A lower bound worked in full for the nitrate radical (NO₃) with N–O1 at 1.8 Å, (3e, 3o)

The model geometry is planar D3h, with these bond lengths in Å: each N–O 1.22. From there N–O1 is set to 1.8 Å, the pieces moving rigidly. H is the Coulomb Hamiltonian of 3 electrons in the 3 natural orbitals of a ²B₂ CASSCF/def2-SVP solution, with 14 inner orbitals (7 a₁, 1 a₂, 2 b₁, 4 b₂) kept full.

Orbitals (C2v labels; main atomic weights):
1 (a₁): σ(N–O1); O1 2p 54%, N 2p 22%
2 (b₂): O1 2p
3 (a₁): σ*(N–O1); O1 2p 45%, N 2p 25%

With E_pq = Σ_σ a†_pσ a_qσ, and leaving out the constant energy of the nuclei and inner orbitals, H = Σ h_pq E_pq + ½ Σ (pq|rs)(E_pq E_rs − δ_qr E_ps). The integrals below, rounded to whole millihartrees (mEh), define this finite model, whose lower bounds say nothing about the continuum. Those not related to them by permutation symmetry are zero.
h₁₁ = −1627, h₂₂ = −1764, h₃₃ = −1391, h₁₃ = −284
(11|11) = 518, (22|22) = 829, (33|33) = 584, (11|22) = 523, (11|33) = 542, (22|33) = 551
(12|12) = 22, (13|13) = 214, (23|23) = 24
(11|13) = 62, (12|23) = 20, (13|22) = 232, (13|33) = 61

Enclose its lowest doublet energy E by a trial state and a certificate short enough to check.

Energy bounds are rounded outwards (lower ones down, upper ones up), and floors on eigenvalues and the certificate's constant are rounded down. Gaps come from the printed energies.

The determinant Φ with occupations |210⟩ has E₀ = 2h₁₁ + h₂₂ + (11|11) + 2(11|22) − (12|12) = −3476. These orthogonal functions have its spin:
E₃₁²Φ/2, with coupling to Φ (13|13) = 214, lies −2h₁₁ + 2h₃₃ − (11|11) + (33|33) − 2(11|22) + 2(22|33) + (12|12) − (23|23) = 592 above it
E₃₂E₂₁Φ, with squared norm 2 and coupling to Φ h₁₃ + (11|13) + (12|23) + (13|22) = 30
On Φ and these, H − E₀ has the lower triangle [0; 214, 592; 30, −31, 432]. The coefficients 1, −0.33, −0.07 give E ≤ −3476 − 80.2866/1.1187 ≤ −3547.76. Full CI, which is numerically exact, gives E ≤ −3550.190, so the correlation energy E₀ − E is 74.190 mEh.

On 3 electrons, H is a sum over pairs of K = (h + h′)/2 + v, where h and h′ act on the pair's two electrons and v is their repulsion. A doublet has on average 1.5 singlet and 1.5 triplet pairs. Each costs at least K's lowest eigenvalue for its spin (the D condition). The normalized pair 11 has 2×(−1627)/2 + 518 = −1109.0, and 12 has (−1627 − 1764)/2 + 523 ± 22. Here are K's blocks, as rounded lower triangles, each with a floor on its eigenvalues that was proved by exact elimination.
Singlet 11, 13, 22, 33: [−1109.0; −113.1, −753.0; 22.0, 28.3, −935.0; 214.0, −114.6, 24.0, −807.0] ≥ −1225.8
Singlet 12, 23: [−1150.5; 110.0, −1002.5] ≥ −1209.1
Triplet 12, 23: [−1194.5; −70.0, −1050.5] ≥ −1223.0
Triplet 13: −1181.0
So E ≥ −1.5×1225.8 − 1.5×1223.0 = −3673.2, a gap of 166% of the correlation energy.

Holes give the Q condition. The full shell has the Fock elements F₁₁ = −1627 + 518 + 2×523 − 22 + 2×542 − 214 = 785, F₂₂ = −1764 + 829 + 2×523 − 22 + 2×551 − 24 = 1167, F₃₃ = −1391 + 584 + 2×542 − 214 + 2×551 − 24 = 1141 and F₁₃ = 283, and the energy tr(h + F) = −1689. Its 3 holes have −F for h and the same repulsion, and form 1.5 singlet and 1.5 triplet pairs.
Singlet 11, 13, 22, 33: [−267.0; −112.4, −207.0; 22.0, 28.3, −338.0; 214.0, −113.8, 24.0, −557.0] ≥ −676.6
Singlet 12, 23: [−431.0; 110.5, −579.0] ≥ −638.0
Triplet 12, 23: [−475.0; −70.5, −627.0] ≥ −654.7
Triplet 13: −635.0
So E ≥ −1689 − 1.5×676.6 − 1.5×654.7 ≥ −3686.0, a gap of 183%.

Subtracting squares first does better. Let γ_pq = ⟨E_pq⟩ and Γ_pq,rs = Σ_στ ⟨a†_pσ a†_qτ a_sτ a_rσ⟩ = Γ_qp,sr = Γ_rs,pq in a real state, so that ⟨H⟩ = Σ h_pq γ_pq + ½ Σ (pr|qs) Γ_pq,rs. ‖B‖² is ⟨B†B⟩ summed over any spin components, P†_pq = a†_p↑a†_q↓ + a†_q↑a†_p↓ (one term if p = q), and σ_pq = a†_p σ a_q with Pauli's matrices.
s₁ = ‖P†₁₃ − 0.89P†₁₁ − 0.31P†₃₃‖² = 2.8882 − 1.7921γ₁₁ − 1.0961γ₃₃ + 2.4γ₁₃ + 0.39605Γ₁₁,₁₁ + Γ₁₃,₁₃ + Γ₁₃,₃₁ + 0.04805Γ₃₃,₃₃ − 1.78Γ₁₁,₁₃ + 0.2759Γ₁₁,₃₃ − 0.62Γ₁₃,₃₃
s₂ = ‖σ₁₃ − 0.32σ₃₁ − 0.16σ₂₂ + 0.1σ₁₁‖² = 0.3372γ₁₁ + 0.0768γ₂₂ + 3γ₃₃ + 0.6γ₁₃ − 0.03Γ₁₁,₁₁ + 0.032Γ₁₂,₁₂ + 0.064Γ₁₂,₂₁ − 2.2048Γ₁₃,₁₃ − 1.1024Γ₁₃,₃₁ − 0.0768Γ₂₂,₂₂ − 0.408Γ₁₁,₁₃ + 1.92Γ₁₁,₃₃ + 0.4352Γ₁₂,₂₃ + 0.2176Γ₁₂,₃₂
s₃ = ‖P†₂₂ + 0.14P†₁₁‖² = 1.0196 − 0.0196γ₁₁ − γ₂₂ + 0.0098Γ₁₁,₁₁ + 0.5Γ₂₂,₂₂ + 0.14Γ₁₁,₂₂

In ⟨H⟩ − 111.8s₁ − 75.4s₂ − 86.9s₃, these coefficients change:
constant: −2.8882×111.8 − 1.0196×86.9 ≥ −411.51
γ₁₁: −1627 + 1.7921×111.8 − 0.3372×75.4 + 0.0196×86.9 ≈ −1450.36
γ₂₂: −1764 − 0.0768×75.4 + 86.9 ≈ −1682.89
γ₃₃: −1391 + 1.0961×111.8 − 3×75.4 ≈ −1494.66
γ₁₃: −568 − 2.4×111.8 − 0.6×75.4 = −881.56
Γ₁₁,₁₁: 259 − 0.39605×111.8 + 0.03×75.4 − 0.0098×86.9 ≈ 216.13
Γ₁₂,₁₂: 523 − 0.032×75.4 ≈ 520.59
Γ₁₂,₂₁: 22 − 0.064×75.4 ≈ 17.17
Γ₁₃,₁₃: 542 − 111.8 + 2.2048×75.4 ≈ 596.44
Γ₁₃,₃₁: 214 − 111.8 + 1.1024×75.4 ≈ 185.32
Γ₂₂,₂₂: 414.5 + 0.0768×75.4 − 0.5×86.9 ≈ 376.84
Γ₃₃,₃₃: 292 − 0.04805×111.8 ≈ 286.63
Γ₁₁,₁₃: 124 + 1.78×111.8 + 0.408×75.4 ≈ 353.77
Γ₁₁,₂₂: 22 − 0.14×86.9 ≈ 9.83
Γ₁₁,₃₃: 214 − 0.2759×111.8 − 1.92×75.4 ≈ 38.39
Γ₁₂,₂₃: 40 − 0.4352×75.4 ≈ 7.19
Γ₁₂,₃₂: 464 − 0.2176×75.4 ≈ 447.59
Γ₁₃,₃₃: 122 + 0.62×111.8 ≈ 191.32
Sharing each, unrounded, among its equal moments gives new integrals, and a new K.
Singlet 11, 13, 22, 33: [−1018.10; −61.53, −690.75; 9.83, 28.28, −929.21; 38.39, −176.40, 24.00, −921.40] ≥ −1031.59
Singlet 12, 23: [−1028.87; 7.00, −1013.77] ≥ −1031.62
Triplet 12, 23: [−1063.21; 0.19, −1061.77] ≥ −1063.24
Triplet 13: at least −1061.39
So E ≥ −411.51 − 1.5×1031.62 − 1.5×1063.24 = −3553.80, a gap of 4.9%, and with the short trial state −3553.80 ≤ E ≤ −3547.76.

What each square buys, with the weights optimized afresh each time:
square | E ≥ with those up to it | E ≥ with all but it
s₁ | −3588.6 | −3661.6
s₂ | −3570.6 | −3588.6
s₃ | −3553.8 | −3570.6

A semidefinite program over all squares of aa, a†a† and a†a (DQG) certifies −3552.95 (a gap of 3.7%, in 0.02 s). Adding T1 and T2′, the sums of two squares of cubic operators whose three-electron terms cancel, gives −3550.191 (exact but for rounding).